A stack of two layers of electrons and holes

Fermions with the Coulomb interaction fill parallel planes, each with density 1/(πr_s²) and a neutralizing background in that plane, with no tunnelling. In Hartree units, we bound the ground-state energy per particle, ε, for d = 20, 50 and 80.

Layer | Height z | Charge | r_s | Flavours | Principal masses
1 | 0 | −1 | 50 | 1 | 1
2 | d | 1 | 50 | 1 | 0.5, 1

Bounds on ε are rounded outwards (lower ones down, upper ones up). Gaps and the trial's gain come from the printed numbers.

A layer with ν flavours has kinetic energy at least t = 1/(ν m r_s²), and its Fermi sea has the exchange energy −8/(3π√ν r_s), with m the masses' geometric mean and exchange reduced by the ellipse. From above, each layer is independently a sea, a polarized sea or a crystal (a polarized determinant of Gaussians on a triangular lattice). Let x be its share of the particles.

Layer | Share x | t | Exchange | Best state | Kinetic | Potential
1 | 1/2 | 0.000400 | −0.0170 | crystal | 0.00131 | −0.02082
2 | 1/2 | 0.000566 | −0.0168 | crystal | 0.00166 | −0.02055
So Σxt = 0.00048 and ε ≤ −0.0192.

From below (Onsager, Lieb–Narnhofer), smear each charge of layer i, and its background, over a ball of radius Rᵢ, and let zᵢⱼ be the layers' distances. By Newton's theorem that can only lower repulsion, and leaves attraction alone if Rᵢ + Rⱼ ≤ zᵢⱼ. The smeared energy is positive, once the self-energies 3x/(5R) are added. A sheet's potential is −2πn|z|, so unsmearing the backgrounds costs xᵢ⟨|zᵢⱼ + h − h′| − zᵢⱼ⟩/r_s,j² for each ordered pair of layers, h and h′ being heights in their balls. Within a layer that's 18xR/(35r_s²). For hollow shells 3/5 and 18/35 become 1/2 and 2/3.

d = 20 | 1 | 2
R | 10 | 10
R/r_s | 0.20 | 0.20
self-energy | 0.03000 | 0.03000
own background | 0.00103 | 0.00103
Opposite charges about touch for 1–2 (10 + 10 ≤ 20). No two layers' balls overlap. So ε ≥ 0.00048 − 0.06000 − 0.00206, which certifies −0.0616.

d = 50 | 1 | 2
R | 25 | 25
R/r_s | 0.50 | 0.50
self-energy | 0.01200 | 0.01200
own background | 0.00257 | 0.00257
Opposite charges about touch for 1–2 (25 + 25 ≤ 50). No two layers' balls overlap. So ε ≥ 0.00048 − 0.02400 − 0.00514, which certifies −0.0287.

d = 80 | 1 | 2
R | 40 | 40
R/r_s | 0.80 | 0.80
self-energy | 0.00750 | 0.00750
own background | 0.00411 | 0.00411
Opposite charges about touch for 1–2 (40 + 40 ≤ 80). No two layers' balls overlap. So ε ≥ 0.00048 − 0.01500 − 0.00822, which certifies −0.0228.

ε ≥ | d = 20 | d = 50 | d = 80
equal shells | −0.0522 (R = 10) | −0.0262 (R = 25) | −0.0227 (R = 40)
unequal shells | −0.0522 | −0.0262 | −0.0227
unequal balls | −0.0616 | −0.0287 | −0.0228
best gap/0.0197, the trial's gain over Σxt | 168% | 36% | 18%